A gap from dropping squares of the density: 4 electrons in 6 orbitals of ZnHF₃²⁻

ZnHF₃²⁻, tetrahedral at the metal. Bond lengths in Å: Zn–H 1.58. We keep 4 electrons in 6 localized RHF/def2-SVP orbitals, and freeze the other 56. Filled in the mean field: 1 = p(F5), 2 = σ(Zn–H). Empty: 3 = px(Zn), 4 = pz(Zn), 5 = σ*(Zn–H), 6 = outer σ(Zn–H). Outer orbitals lie beyond the valence shells.
H = Σ h_pq E_pq + ½ Σ (pq|rs) (E_pq E_rs − δ_qr E_ps), where E_pq = a†_p↑ a_q↑ + a†_p↓ a_q↓. It is defined by these rounded integrals, in millihartree, with h_pq = h_qp and (pq|rs) = (qp|rs) = (rs|pq). Any others are small, and are set to zero.
h11 = −1347, h22 = −927, h33 = −169, h44 = −217, h55 = −279, h66 = −238, h12 = −26, h13 = −18, h14 = 32, h15 = 15, h16 = 43, h23 = 25, h24 = −43, h25 = 82, h26 = −146, h34 = 42, h35 = 53, h36 = 13, h45 = −91, h46 = −23, h56 = −67
(11|11) = 819, (11|22) = 195, (11|33) = 275, (11|44) = 304, (11|55) = 235, (11|66) = 201, (22|22) = 523, (22|33) = 272, (22|44) = 272, (22|55) = 470, (22|66) = 441, (33|33) = 337, (33|44) = 299, (33|55) = 301, (33|66) = 245, (44|44) = 337, (44|55) = 301, (44|66) = 246, (55|55) = 468, (55|66) = 392, (66|66) = 404
(12|12) = 1, (13|13) = 9, (14|14) = 19, (15|15) = 7, (16|16) = 7, (23|23) = 18, (24|24) = 18, (25|25) = 105, (26|26) = 90, (34|34) = 19, (35|35) = 37, (36|36) = 4, (45|45) = 37, (46|46) = 5, (56|56) = 36
(11|12) = −1, (11|13) = 34, (11|14) = −58, (11|15) = −41, (11|16) = −50, (11|23) = −13, (11|24) = 23, (11|25) = 19, (11|26) = 27, (11|34) = −25, (11|35) = −29, (11|36) = −7, (11|45) = 50, (11|46) = 12, (11|56) = 23, (22|12) = −2, (22|13) = −8, (22|14) = 14, (22|15) = 15, (22|16) = 4, (22|25) = −118, (22|26) = 93, (22|36) = −1, (22|46) = 1, (22|56) = −50, (33|12) = 5, (33|13) = −10, (33|14) = 9, (33|15) = 5, (33|16) = −2, (33|23) = −2, (33|25) = 21, (33|26) = 46, (33|35) = −2, (33|36) = −2, (33|46) = 3, (33|56) = 15, (44|12) = 4, (44|13) = −1, (44|14) = 9, (44|15) = 3, (44|16) = −4, (44|23) = 2, (44|25) = 21, (44|26) = 46, (44|35) = 2, (44|36) = −2, (44|46) = 3, (44|56) = 16, (55|13) = −8, (55|14) = 14, (55|15) = 14, (55|16) = 1, (55|25) = −97, (55|26) = 97, (55|36) = −1, (55|46) = 2, (55|56) = −41, (66|12) = −2, (66|13) = −6, (66|14) = 10, (66|15) = 10, (66|16) = 2, (66|24) = 1, (66|25) = −86, (66|26) = 69, (66|34) = −1, (66|35) = −1, (66|36) = −1, (66|45) = 2, (66|46) = 2, (66|56) = −39
(12|13) = −1, (12|14) = 2, (12|15) = 1, (12|16) = 1, (12|23) = −1, (12|24) = 2, (12|25) = 5, (12|26) = 1, (12|35) = −2, (12|45) = 3, (12|46) = 1, (12|56) = 2, (13|14) = −8, (13|15) = −5, (13|16) = −4, (13|23) = 3, (13|24) = 1, (13|25) = −1, (13|26) = −2, (13|35) = 5, (13|36) = 1, (13|45) = 3, (14|15) = 9, (14|16) = 7, (14|23) = 1, (14|24) = 2, (14|25) = 1, (14|26) = 4, (14|34) = 4, (14|35) = 3, (14|45) = 1, (14|46) = 1, (15|16) = 6, (15|23) = −1, (15|24) = 2, (15|25) = −2, (15|26) = 4, (15|34) = 2, (15|35) = −1, (15|45) = 1, (15|56) = −2, (16|26) = −1, (16|34) = 2, (16|35) = 1, (16|45) = −1, (16|56) = −1, (23|35) = 23, (23|36) = 5, (24|34) = 2, (24|45) = 23, (24|46) = 5, (25|26) = −26, (25|56) = 46, (26|46) = 1, (26|56) = −27, (34|45) = 2, (35|36) = 8, (35|46) = −1, (36|45) = −1, (36|46) = −1, (45|46) = 8, (45|56) = 1, (46|56) = 1

The aim is a proved window on the lowest singlet level, with a gap that comes from an operator below H whose levels can be written down. The exact low levels and their states were computed first, by diagonalization. No proof relies on them, but they were used to pose the problem, and help to choose where to start, which bounds to try or keep and when to stop. A ket such as |2ud000⟩ is the normalized, spin-adapted configuration with those occupations n1, n2, …, where u and d are single electrons that raise and lower the running spin by ½ (Condon–Shortley phases, creators in orbital order). Numbers are shown rounded, so 0.00 need not be exactly zero, and bounds are rounded outwards. Any number whose inputs aren't all shown comes from unrounded values, and a list of the lowest or largest may stop within a tie.

Setting up
E₁ ≤ E₂ ≤ … are the levels of H on the 105 singlet configurations of 4 electrons.
Measure energies from ⟨220000|H|220000⟩ = 2h11 + 2h22 + (11|11) + (22|22) + 4(11|22) − 2(12|12) = −2·1347 − 2·927 + 819 + 523 + 4·195 − 2 = −2428. The mean field of |220000⟩, F_pq = h_pq + Σ_r n_r [(pq|rr) − ½(pr|rq)], has F11 = −139, F22 = −15, F33 = 898, F44 = 898, F55 = 1019, F66 = 949, F12 = −29 and F56 = −101, with the rest at most 4 in size.
The lowest diagonal energies:
  |220000⟩ at 0
  ⟨2ud000|H|2ud000⟩ = F33 − F22 − (22|33) + 2(23|23) = 898 + 15 − 272 + 2·18 = 677 (σ → px(Zn))
  ⟨2u0d00|H|2u0d00⟩ = F44 − F22 − (22|44) + 2(24|24) = 898 + 15 − 272 + 2·18 = 677 (σ → pz(Zn))
  ⟨2u000d|H|2u000d⟩ = F66 − F22 − (22|66) + 2(26|26) = 949 + 15 − 441 + 2·90 = 703 (σ → outer σ(Zn–H))
  |u20d00⟩ at 771

A trial state for E₁
Let ψ be the normalized lowest state in a trial space of selected configurations, with the mean μ (an upper bound), the residual r = (H − μ)ψ and the variance σ² = |r|². Select |220000⟩. Then μ = 0.0 and σ² = 22400. Adding a configuration f, with residual r and Δ = H_ff − μ, should lower μ by the second-order gain √(Δ²/4 + r²) − Δ/2 ≈ r²/Δ. Each addition cancels its share of σ², but brings new residuals.
Candidates to add:
  |200020⟩ (σ² → σ*²): r = 105, Δ = 1389, gain 7.9, share 49%
  |2000ud⟩: r = −37, Δ = 1322, gain 1.0, share 6%
  |200002⟩ (σ² → outer σ(Zn–H)²): r = 90, Δ = 1271, gain 6.3, share 36%
Add |200020⟩ and |200002⟩, the best two of these for μ. Then μ = −13.796 and σ² = 2310. If the first level is E and the second is at least β > μ, then ⟨(H − E)(H − β)⟩ ≥ 0 gives Temple's bound E ≥ μ − σ²/(β − μ), whose last term is the loss.

Dropping every square
For any occupations ν, put ρ_pp = n_p − ν_p and, for p < q, ρ_pq = E_pq + E_qp. With a and b running over these pairs, H = c + Σ u_a ρ_a + W, where W = ½ Σ (a|b) ρ_a ρ_b and u_pq = h_pq + Σ_r [ν_r (pq|rr) − ½(pr|rq)]. Any part of W with a positive definite matrix is a sum of squares and can be dropped, as in Onsager's argument.
Take ν from |220000⟩, so that u_pq = F_pq + ½ Σ_r (ν_r − 1)(pr|rq):
  u11 = −139 + ½(819 + 1 − 9 − 19 − 7 − 7) = 250
  u22 = −15 + ½(1 + 523 − 18 − 18 − 105 − 90) = 131.5
  u33 = 898 + ½(9 + 18 − 337 − 19 − 37 − 4) = 713
  u44 = 898 + ½(19 + 18 − 19 − 337 − 37 − 5) = 717.5
  u55 = 1019 + ½(7 + 105 − 37 − 37 − 468 − 36) = 786
  u66 = 949 + ½(7 + 90 − 4 − 5 − 36 − 404) = 773
  u14 = 0 + ½(−58 + 2 − 9 − 1) = −33
  u15 = −1 + ½(−41 + 5 − 5 − 1 − 14 + 1) = −28.5
  u16 = 0 + ½(−50 + 1 − 1 − 1 + 2 − 2) = −25.5
  u56 = −101 + ½(6 − 26 − 8 − 8 + 41 + 39) = −79
  u12 = −31.5, u13 = 21, u23 = −0.5, u24 = 1.5, u25 = −18.5, u26 = −15.5, u34 = −3.5, u35 = −2.5, u36 = 0.5, u45 = 4, u46 = −3.5
There W has the mean ½ Σ (pq|pq)⟨ρ_pq²⟩ = 9 + 19 + 7 + 7 + 18 + 18 + 105 + 90 = 273, so c = −273. The rounded matrix (a|b) is positive definite, by an exact check, once 0.5 is added to each (pq|pq) with p < q. As ρ_pq² ≤ 4, this shows that W ≥ −½·0.5·4·15 = −15. That leaves the one-electron operator −1051 + Σ u_pq E_pq. Rotating the orbitals to diagonalize u turns its diagonal into 252.6, 121.7, 703.2, 711.3, 859.1 and 723.1. The lowest fillings in this sector:
  220000, one singlet: −1051 + 2·252.6 + 2·121.66 = −302.5
  121000, one singlet: −302.46 − 252.6 + 703.25 = 148.2
  120100, one singlet: −302.5 − 252.6 + 711.3 = 156.2
So E₁ ≥ −303 and E₂ ≥ 148. With β = 148, E₁ ≥ −13.796 − 2310/162 = −28.1.

Keeping the Coulomb terms
For a diagonal bound, keep back C = ½κ Σ (pp|qq) ρ_pp ρ_qq − ½η Σ ρ_pp² from W, and borrow ½ε ρ_pq² for each p < q, with ε large enough that the rest is positive definite given Σ ρ_pp = 0. Since ρ_pq is at most m = 2 − |n_p + n_q − 2| in size, H is at least the diagonal B = c + Σ u_pp ρ_pp + C − Σ |u_pq| m − ½ε Σ m². Scan 21 pairs of κ and η. With β for level 2 of B, these rows have the best pair and some others:
  κ = 0 and η = 0: ε = 0.5, β = −65.5
  κ = 0.5 and η = 0: ε = 73, β = −853
  κ = 0.8 and η = 0: ε = 398, β = −5711
  κ = 1 and η = 5: ε = 7287, β = −115937
  κ = 1 and η = 10: ε = 3580.5, β = −56653
  κ = 1 and η = 20: ε = 1727.5, β = −27045
  κ = 1 and η = 40: ε = 802.5, β = −12325
With κ = 0 and η = 0, an exact check allows ε = 0.5, and B is lowest in this sector for these occupations:
  220000, one singlet: −273 + 0 + 0 − 288 − 8 = −569
  120100, one singlet: −273 + 467.5 + 0 − 254 − 6 = −65.5
  120001, one singlet: −273 + 523 + 0 − 304.5 − 6 = −60.5
So E₁ ≥ −569 and E₂ ≥ −66. With β = −66, which isn't above μ, there's no bound yet.
Keeping squares within bonds was also tried, and gives β = −68 (computed), so it isn't used. Treating the lowest few configurations exactly was also tried, and gives β = 32 in the best try (computed), so it isn't used.

Improving the trial state for E₁
Candidates to add:
  |202000⟩ (σ² → px(Zn)²): r = 0.995·18 − 0.073·37 − 0.068·4 = 15, Δ = 1648, gain 0.14, share 10%
  |200200⟩ (σ² → pz(Zn)²): r = 0.995·18 − 0.073·37 − 0.068·5 = 14.9, Δ = 1648, gain 0.13, share 10%
  |2000ud⟩ (σ² → σ* outer σ(Zn–H)): r = −0.995·36.8 + 0.073·96 + 0.068·93 = −23.3, Δ = 1336, gain 0.41, share 24%
  |022000⟩: r = 0.995·9 = 9.0, Δ = 2162, gain 0.037, share 3.5%
  |02ud00⟩: r = −0.995·11.314 = −11.26, Δ = 2095, gain 0.0605, share 5%
  |020200⟩ (p(F5)² → pz(Zn)²): r = 0.995·19 = 19, Δ = 2066, gain 0.17, share 16%
  |020ud0⟩: r = 0.99505·12.728 = 12.665, Δ = 2314, gain 0.069, share 7%
  |020u0d⟩: r = 0.995·9.9 = 9.9, Δ = 2225, gain 0.044, share 4%
Add all but |022000⟩ and |020u0d⟩, the best six of these for the window. Then μ = −14.8 and σ² = 735. So E₁ ≥ −14.8 − 735/163 = −19.4.

Result
So E₁ lies in [−19.4, −14.8], a window of 4.6. Diagonalization gives E₁ = −15.22 and E₂ = 608 (computed).
Temple's loss with each β, for the states with σ² = 2310 and 735:
  no squares kept, β = 148: 14 and 4.5
  Coulomb terms, β = −66: no bound
  the exact E₂, β = 608: 3.7 and 1.2

A second case: 4 electrons in 5 orbitals of ZnHF₃²⁻

ZnHF₃²⁻, tetrahedral at the metal. Bond lengths in Å: Zn–H 1.58. We keep 4 electrons in 5 localized RHF/def2-SVP orbitals, and freeze the other 56. Filled in the mean field: 1 = p(F5), 2 = σ(Zn–H). Empty: 3 = px(Zn), 4 = pz(Zn), 5 = σ*(Zn–H).
Now H has these integrals:
h11 = −1347, h22 = −927, h33 = −169, h44 = −217, h55 = −279, h12 = −26, h13 = −18, h14 = 32, h15 = 15, h23 = 25, h24 = −43, h25 = 82, h34 = 42, h35 = 53, h45 = −91
(11|11) = 819, (11|22) = 195, (11|33) = 275, (11|44) = 304, (11|55) = 235, (22|22) = 523, (22|33) = 272, (22|44) = 272, (22|55) = 470, (33|33) = 337, (33|44) = 299, (33|55) = 301, (44|44) = 337, (44|55) = 301, (55|55) = 468
(12|12) = 1, (13|13) = 9, (14|14) = 19, (15|15) = 7, (23|23) = 18, (24|24) = 18, (25|25) = 105, (34|34) = 19, (35|35) = 37, (45|45) = 37
(11|12) = −1, (11|13) = 34, (11|14) = −58, (11|15) = −41, (11|23) = −13, (11|24) = 23, (11|25) = 19, (11|34) = −25, (11|35) = −29, (11|45) = 50, (22|12) = −2, (22|13) = −8, (22|14) = 14, (22|15) = 15, (22|25) = −118, (33|12) = 5, (33|13) = −10, (33|14) = 9, (33|15) = 5, (33|23) = −2, (33|25) = 21, (33|35) = −2, (44|12) = 4, (44|13) = −1, (44|14) = 9, (44|15) = 3, (44|23) = 2, (44|25) = 21, (44|35) = 2, (55|13) = −8, (55|14) = 14, (55|15) = 14, (55|25) = −97
(12|13) = −1, (12|14) = 2, (12|15) = 1, (12|23) = −1, (12|24) = 2, (12|25) = 5, (12|35) = −2, (12|45) = 3, (13|14) = −8, (13|15) = −5, (13|23) = 3, (13|24) = 1, (13|25) = −1, (13|35) = 5, (13|45) = 3, (14|15) = 9, (14|23) = 1, (14|24) = 2, (14|25) = 1, (14|34) = 4, (14|35) = 3, (14|45) = 1, (15|23) = −1, (15|24) = 2, (15|25) = −2, (15|34) = 2, (15|35) = −1, (15|45) = 1, (23|35) = 23, (24|34) = 2, (24|45) = 23, (34|45) = 2

The aim is a proved window on the lowest singlet level, with a gap that comes from an operator below H whose levels can be written down. Again the exact levels and states were used to pose the problem, and help to choose where to start, which bounds to try or keep and when to stop.

Setting up
E₁ ≤ E₂ ≤ … are the levels of H on the 50 singlet configurations of 4 electrons.
Measure energies from ⟨22000|H|22000⟩ = 2h11 + 2h22 + (11|11) + (22|22) + 4(11|22) − 2(12|12) = −2·1347 − 2·927 + 819 + 523 + 4·195 − 2 = −2428. The mean field of |22000⟩ has F11 = −139, F22 = −15, F33 = 898, F44 = 898, F55 = 1019 and F12 = −29, with the rest at most 1 in size.
The lowest diagonal energies:
  |22000⟩ at 0
  ⟨2ud00|H|2ud00⟩ = F33 − F22 − (22|33) + 2(23|23) = 898 + 15 − 272 + 2·18 = 677 (σ → px(Zn))
  ⟨2u0d0|H|2u0d0⟩ = F44 − F22 − (22|44) + 2(24|24) = 898 + 15 − 272 + 2·18 = 677 (σ → pz(Zn))
  ⟨u20d0|H|u20d0⟩ = F44 − F11 − (11|44) + 2(14|14) = 898 + 139 − 304 + 2·19 = 771 (p(F5) → pz(Zn))

A trial state for E₁
Select |22000⟩. Then μ = 0.0 and σ² = 12570.
Candidates to add:
  |20002⟩ (σ² → σ*²): r = 105, Δ = 1389, gain 7.9, share 88%
Add it. Then μ = −7.89 and σ² = 1370.

Dropping every square
Take ν from |22000⟩, so that u_pq = F_pq + ½ Σ_r (ν_r − 1)(pr|rq):
  u11 = −139 + ½(819 + 1 − 9 − 19 − 7) = 253.5
  u22 = −15 + ½(1 + 523 − 18 − 18 − 105) = 176.5
  u33 = 898 + ½(9 + 18 − 337 − 19 − 37) = 715
  u44 = 898 + ½(19 + 18 − 19 − 337 − 37) = 720
  u55 = 1019 + ½(7 + 105 − 37 − 37 − 468) = 804
  u14 = 0 + ½(−58 + 2 − 9 − 1) = −33
  u15 = −1 + ½(−41 + 5 − 5 − 1 − 14) = −29
  u25 = 1 + ½(1 − 118 − 23 − 23 + 97) = −32
  u12 = −32, u13 = 21, u23 = −0.5, u24 = 2, u34 = −4, u35 = −2.5, u45 = 4.5
There W has the mean ½ Σ (pq|pq)⟨ρ_pq²⟩ = 9 + 19 + 7 + 18 + 18 + 105 = 176, so c = −176. The rounded matrix (a|b) is positive definite, by an exact check, once 0.5 is added to each (pq|pq) with p < q. As ρ_pq² ≤ 4, this shows that W ≥ −½·0.5·4·10 = −10. That leaves the one-electron operator −1046 + Σ u_pq E_pq. Rotating the orbitals to diagonalize u turns its diagonal into 261.6, 162.2, 712.8, 724.8 and 807.6. The lowest fillings in this sector:
  22000, one singlet: −1046 + 2·261.6 + 2·162.2 = −198.4
  12100, one singlet: −198.4 − 261.6 + 712.8 = 252.8
  12010, one singlet: −198.4 − 261.6 + 724.8 = 264.8
So E₁ ≥ −199 and E₂ ≥ 252. With β = 252, E₁ ≥ −7.89 − 1370/260 = −13.2.

Keeping the Coulomb terms
Scan 21 pairs of κ and η. With β for level 2 of B, these rows have the best pair and some others:
  κ = 0 and η = 0: ε = 0.5, β = 62.5
  κ = 0.5 and η = 20: ε = 22.5, β = −18.5
  κ = 0.5 and η = 40: ε = 12, β = 56
  κ = 0.5 and η = 80: ε = 6, β = 70
  κ = 0.5 and η = 160: ε = 1, β = 35
  κ = 0.8 and η = 80: ε = 54, β = −337
  κ = 1 and η = 80: ε = 213, β = −2228.5
With κ = 0.5 and η = 80, an exact check allows ε = 6, and B is lowest in this sector for these occupations:
  22000, one singlet: −176 + 0 + 0 − 235 − 72 = −483
  12010, one singlet: −176 + 466.5 + 57 − 223.5 − 54 = 70
  21001, one singlet: −176 + 627.5 − 67.25 − 242.5 − 54 = 87.75
So E₁ ≥ −483 and E₂ ≥ 70. With β = 70, E₁ ≥ −7.89 − 1375/77.9 = −25.6.

Giving the squares back to the lowest configurations
On |22000⟩, |u20d0⟩, |2u00d⟩, |2ud00⟩, |u2d00⟩, |2u0d0⟩ and |u200d⟩, B is −483, 70, 88, 89, 92, 102.5 and 257, whereas H_ff is 0, 771, 774, 677, 780, 677 and 937. On the rest, B ≥ 487. Of six such sets of lowest configurations that were tried, this one best combines a wide gap with a small matrix.
Let i and j run over a model space, and on the span of the other configurations let H be at least a diagonal matrix with entries b_f > e. Completing the square in their amplitudes folds them into the effective Hamiltonian M_ij = H_ij − Σ_f H_if H_fj/(b_f − e) (Löwdin's partitioning). As H − e has no more negative eigenvalues than M − e, and M falls as e rises, level k is at least the lesser of e and M's k-th eigenvalue.
Fold into |22000⟩, |u20d0⟩, |2u00d⟩, |2ud00⟩, |u2d00⟩, |2u0d0⟩ and |u200d⟩, with b_f = B_f and e = 465. This e is a round value near the best one, which was found numerically. The largest terms:
  |20u0d⟩: couplings 0, 0, 0, 163, −5, 0, 1; H_ff = 1447, b_f − e = 138
  |200ud⟩: couplings 0, −5, 1, 0, 0, 163, −2; H_ff = 1447, b_f − e = 151
  |20002⟩: couplings 105, 0, 31, 0, 0, 0, −7.1; H_ff = 1389, b_f − e = 23
  |uu0dd⟩: couplings 1.7, 23, −1.2, −1.2, 0, −11, −24; H_ff = 1471.5, b_f − e = 60
  |ud002⟩: couplings 2.8, 0, 7, 1, 0, −1, 116; H_ff = 1558, b_f − e = 243.5
  |u00d2⟩: couplings 0, 105, 0, 0, 0, 2, 0; H_ff = 2125, b_f − e = 576
  |02020⟩: couplings 19, 95, 0, 0, 5.7, −2.8, 1.4; H_ff = 2052, b_f − e = 236
Then:
  M11 = 0 − 105²/23 − 18²/158 − 18²/185 − … = −486
  M22 = 771 − 95²/236 − 105²/576 − 23²/60 − … = 678
  M33 = 774 − 31²/23 − 33²/158 − 33²/185 − … = 718
  M44 = 677 − 163²/138 − 13²/85 − 7.8²/85 − … = 479
  M13 = 1 − 105·31/23 − 18·33/158 − 18·33/185 + … = −148
M's lower triangle:
  |22000⟩: −486
  |u20d0⟩: −10, 678
  |2u00d⟩: −148, −0.2, 718
  |2ud00⟩: −0.4, 5, 0.1, 479.2
  |u2d00⟩: 6, 10, 1, 42, 704
  |2u0d0⟩: 3, 40, −2, 1, 6, 494
  |u200d⟩: 26, −16, 30, 1, 13, −2, 826
Its lowest eigenvalues are −505, 472, 486, 679 and 716. So E₂ ≥ 465. With β = 465, E₁ ≥ −7.89 − 1375/473 = −10.80.
Keeping squares within bonds was also tried, and gives β = 136 (computed), so it isn't used.

Improving the trial state for E₁
Candidates to add:
  |20200⟩ (σ² → px(Zn)²): r = 0.997·18 − 0.075·37 = 15.2, Δ = 1642, gain 0.14, share 17%
  |20020⟩ (σ² → pz(Zn)²): r = 0.997·18 − 0.075·37 = 15.2, Δ = 1642, gain 0.14, share 17%
  |02200⟩: r = 0.997·9 = 8.97, Δ = 2156, gain 0.037, share 6%
  |02ud0⟩ (p(F5)² → px(Zn) pz(Zn)): r = −0.997·11.3 = −11.3, Δ = 2089, gain 0.061, share 9%
  |02u0d⟩: r = −0.997·7.1 = −7.1, Δ = 2356, gain 0.021, share 4%
  |02020⟩ (p(F5)² → pz(Zn)²): r = 0.997·19 = 18.9, Δ = 2060, gain 0.17, share 26%
  |020ud⟩ (p(F5)² → pz(Zn) σ*): r = 0.997·12.7 = 12.7, Δ = 2308, gain 0.070, share 12%
Add all but |02200⟩ and |02u0d⟩, the best five of these for the window. Then μ = −8.50 and σ² = 295. So E₁ ≥ −8.499 − 295/473.5 = −9.13. From here, aim for a window of at most 0.2 on E₁.
The largest |r| are 9.1 on |02200⟩, 7.9 on |02u0d⟩ and 7.3 on |02002⟩. Totals above each cut:
  above 5: four configurations, gain 0.10, share 77%
  above 3: six configurations, gain 0.12, share 86%
  above 2: 10 configurations, gain 0.13, share 93%
This step's goal is to bring the window on E₁ below 0.18. Of the cuts on |r| that were tried (5 and 3), take the highest that meets the goal. Add all above 5, which takes the trial space from seven to 11 configurations. Then μ = −8.606 and σ² = 72.3. So E₁ ≥ −8.6065 − 72.3/474 = −8.760.

Result
So E₁ lies in [−8.76, −8.606], a window of 0.154. Diagonalization gives E₁ = −8.6636 and E₂ = 634 (computed).
Temple's loss with each β, for the states with σ² = 1370 and 72.3:
  no squares kept, β = 252: 5.3 and 0.28
  Coulomb terms, β = 70: 18 and 0.92
  folding, β = 465: 2.9 and 0.15
  the exact E₂, β = 634: 2.1 and 0.11